Consistent marginals for a spin-½ chain with XX, XZ, ZX and X terms

Each site n ∈ ℤ has a spin ½, with Pauli matrices Xₙ, Yₙ, Zₙ, and

H = Σₙ [−XₙXₙ₊₁ + XₙZₙ₊₁ + ZₙXₙ₊₁ + 0.5 Xₙ].

Bound the ground-state energy per site, e, by requiring a cluster's density matrix to look translation invariant.

Gaps and percentages come from the printed, rounded numbers, unless stated otherwise.

On sites 1, 2, 3, sharing each term equally among its copies gives

K = −(1/2) (X₁X₂ + X₂X₃) + (1/2) (X₁Z₂ + X₂Z₃ + Z₁X₂ + Z₂X₃) + (1/6) (X₁ + X₂ + X₃),

whose translates add up to H. The lowest of the 8 levels of K is −2.13784. So e ≥ −2.1379 (bounds are verified and rounded outwards). Averaged over translations, the true state has the same reduced density matrix (marginal) on sites 1, 2 and on 2, 3, and minimizing ⟨K⟩ under that condition raises the bound to −2.1031. To see what matters, each row below requires one more operator to have the same mean on all its copies in the cluster. Each was picked for its gain and simplicity, from up to 13 tried at that step.

operator | copies' means in the previous optimal density matrix | e ≥ | part of the full gain so far
Xₙ | −0.86, −0.78, −0.86 | −2.1314 | 19%
Zₙ | 0.496, 0.430, 0.496 | −2.1031 | 100%

The multipliers of these conditions add terms that cancel between translates. Rounded, they give the certificate

K′ = −0.5 X₁X₂ − 0.5 X₂X₃ + 0.5 X₁Z₂ + 0.5 X₂Z₃ + 0.5 Z₁X₂ + 0.5 Z₂X₃ − 0.56 X₁ + 1.62 X₂ − 0.56 X₃ + 0.38 Z₁ − 0.76 Z₂ + 0.38 Z₃.

The lowest of the 8 levels of K′ is −2.10311. So e ≥ −2.1032. The last row's −2.1031 uses the multipliers before rounding, in a separate certificate.

On sites 1…4, equal shares give −2.1241, and equal marginals on 1, 2, 3 and on 2, 3, 4 give −2.09861.

operator | copies' means in the previous optimal density matrix | e ≥ | part of the full gain so far | lost if only this row is dropped (from unrounded values)
ZₙZₙ₊₁ | 0.01, 0.12, 0.01 | −2.1185 | 22% | under 0.1%
YₙYₙ₊₁ | 0.227, 0.200, 0.227 | −2.1179 | 24% | under 0.1%
XₙXₙ₊₁ | 0.694, 0.669, 0.694 | −2.1040 | 79% | under 0.1%
Zₙ | 0.483, 0.459, 0.459, 0.483 | −2.1024 | 85% | 20%
Xₙ | −0.854, −0.835, −0.835, −0.854 | −2.09861 | 100% | 15%

Rounded, the multipliers of these conditions give

K″ = −0.25 X₁X₂ − 0.5 X₂X₃ − 0.25 X₃X₄ + 0.33 X₁Z₂ + 0.34 X₂Z₃ + 0.33 X₃Z₄ + 0.33 Z₁X₂ + 0.34 Z₂X₃ + 0.33 Z₃X₄ − 0.31 X₁ + 0.56 X₂ + 0.56 X₃ − 0.31 X₄ + 0.05 Z₁Z₂ − 0.1 Z₂Z₃ + 0.05 Z₃Z₄ + 0.12 Y₁Y₂ − 0.24 Y₂Y₃ + 0.12 Y₃Y₄ + 0.24 Z₁ − 0.24 Z₂ − 0.24 Z₃ + 0.24 Z₄.

The lowest of the 16 levels of K″ is −2.09904. So e ≥ −2.0991. The last row's −2.09861 uses the multipliers before rounding, in a separate certificate.

Matrix-product states of bond dimension χ give e ≤ −2.09624 (χ = 2) and −2.096376 (χ = 4 to 32). The best product state found has −2.050413, so the correlation energy is about 0.045963. The table's three lower bounds impose no condition, equal means for the terms of H, and equal marginals. The gap from the third to −2.096376 is given relative to the correlation energy.

cluster | states | no condition | terms of H | marginals | gap | time
1, 2 | 4 | −2.370 | −2.370 | −2.370 | 595% | 0.02 s
1, 2, 3 | 8 | −2.1379 | −2.125 | −2.1031 | 15% | 0.02 s
1…4 | 16 | −2.1241 | −2.09861 | −2.09861 | 4.9% | 0.02 s
1…5 | 32 | −2.117 | −2.09734 | −2.09650 | 0.27% | 0.04 s
1…6 | 64 | −2.112 | −2.09650 | −2.096426 | 0.11% | 0.2 s
1…7 | 128 | −2.110 | −2.096451 | −2.096379 | 0.0065% | 3 s

Hence −2.096379 ≤ e ≤ −2.096376. The lower bound comes from the marginals on sites 1…7, by a separate certificate that is not printed.

uncertified mean | optimum on 3 spins | on 7 | trial state
XₙXₙ₊₁ | 0.698 | 0.712 | 0.712
XₙZₙ₊₁ | −0.490 | −0.479 | −0.479
ZₙXₙ₊₁ | −0.490 | −0.479 | −0.479
Xₙ | −0.849 | −0.855 | −0.855
Zₙ | 0.472 | 0.473 | 0.473

The optimum has entropy under 0.01 bits on sites 1, 2, 3 but 0.11 on 1, 2, a drop that no translation-invariant state can have. On 1…7 the drop is 0.015 bits.

With coefficient g on O = Xₙ, equal marginals within sites 1…6 and freshly optimized trial states with χ ≤ 16 give:

g | e ≥ | e ≤ | product state | gap | ⟨O⟩ at the optimum | in the trial state
0.25 | −1.88486 | −1.88469 | −1.83254 | 0.33% | −0.837 | −0.838
0.5 | −2.096426 | −2.096376 | −2.050413 | 0.11% | −0.855 | −0.855
0.75 | −2.311925 | −2.311904 | −2.271231 | 0.052% | −0.869 | −0.869
1 | −2.530752 | −2.530741 | −2.494638 | 0.030% | −0.881 | −0.881
1.5 | −2.976719 | −2.976715 | −2.948048 | 0.014% | −0.902 | −0.902